A particle in a wavy disc with the harmonics 2 and 6

A hard wall follows (ρ cos t, ρ sin t), with ρ = 1 + 0.2 cos 2t − 0.05 cos 6t. Bound the lowest eigenvalue λ of the continuum −∇² inside.

Bounds, including those on the sums u and v, are rounded outwards (lower ones down, upper ones up). Percentages come from the printed bounds.

The area is 1.02125π, so Faber–Krahn gives λ ≥ 5.662. In polar coordinates, these two sums solve −∇²ψ = k²ψ exactly, for k = 2.41 and 2.56:

u = J₀(2.41r) + 0.54 J₂(2.41r) cos 2θ − 0.21 J₄(2.41r) cos 4θ − 8 J₆(2.41r) cos 6θ
v = J₀(2.56r) + 0.67 J₂(2.56r) cos 2θ − 0.39 J₄(2.56r) cos 4θ − 3.7 J₆(2.56r) cos 6θ

Along the part of the wall that symmetry doesn't repeat, with each term rounded to four decimals and left out if that gives zero:

t | r | u on the wall | v on the wall
0° | 1.150 | −0.1732 + 0.2568 − 0.0217 − 0.0595 = 0.0024 | −0.2405 + 0.3248 − 0.0486 − 0.0381 = −0.0024
7.5° | 1.158 | −0.1811 + 0.2488 − 0.0192 − 0.0437 = 0.0048 | −0.2476 + 0.3141 − 0.0430 − 0.0280 = −0.0045
15° | 1.173 | −0.1961 + 0.2242 − 0.0115 = 0.0166 | −0.2612 + 0.2821 − 0.0258 = −0.0049
22.5° | 1.177 | −0.1996 + 0.1833 + 0.0477 = 0.0314 | −0.2643 + 0.2304 + 0.0305 = −0.0034
30° | 1.150 | −0.1732 + 0.1284 + 0.0108 + 0.0595 = 0.0255 | −0.2405 + 0.1624 + 0.0243 + 0.0381 = −0.0157
37.5° | 1.087 | −0.1061 + 0.0645 + 0.0157 + 0.0310 = 0.0051 | −0.1780 + 0.0826 + 0.0353 + 0.0199 = −0.0402
45° | 1.000 | −0.0027 + 0.0137 = 0.0110 | −0.0778 + 0.0311 = −0.0467
52.5° | 0.913 | 0.1103 − 0.0552 + 0.0087 − 0.0117 = 0.0521 | 0.0357 − 0.0729 + 0.0198 − 0.0076 = −0.0250
60° | 0.850 | 0.1960 − 0.0982 + 0.0039 − 0.0110 = 0.0907 | 0.1237 − 0.1307 + 0.0089 − 0.0072 = −0.0053
67.5° | 0.823 | 0.2331 − 0.1333 − 0.0065 = 0.0933 | 0.1624 − 0.1782 − 0.0042 = −0.0200
75° | 0.827 | 0.2282 − 0.1642 − 0.0035 = 0.0605 | 0.1572 − 0.2194 − 0.0081 = −0.0703
82.5° | 0.842 | 0.2068 − 0.1875 − 0.0065 + 0.0074 = 0.0202 | 0.1350 − 0.2500 − 0.0150 + 0.0048 = −0.1252
90° | 0.850 | 0.1960 − 0.1963 − 0.0078 + 0.0110 = 0.0029 | 0.1237 − 0.2615 − 0.0179 + 0.0072 = −0.1485

A fine grid with a bound on the second derivative proves u ≥ 0.0022 and v ≤ −0.0023 on the whole wall. As v(0) = 1, a nodal domain of v lies inside, so λ ≤ 2.56² = 6.5536. If u were negative somewhere inside, that nodal domain would have the level 2.41², and so by Faber–Krahn an area of at least 0.9957π. For r ≤ 0.2, |Jₘ(x)| ≤ (x/2)ᵐ/m! gives u ≥ J₀(0.482) − 0.016 > 0. The remaining area 0.98125π is too small. So u is positive, and by Barta λ ≥ 2.41² = 5.8081. Linear programs for the coefficients, which must leave a margin for the gaps in the grid, give:

highest order | lower | upper | gap/upper | time
0 | 4.16 | 8.57 | 51% | 0.1 s
2 | 5.51 | 6.81 | 19% | 0.3 s
4 | 5.62 | 6.60 | 15% | 0.4 s
8 | 5.94 | 6.45 | 7.9% | 0.5 s
14 | 6.148 | 6.237 | 1.4% | 0.6 s
22 | 6.172 | 6.214 | 0.68% | 0.8 s
34 | 6.176 | 6.211 | 0.56% | 1.1 s

The best lower bound, 6.176, beats Faber–Krahn by 9.1%.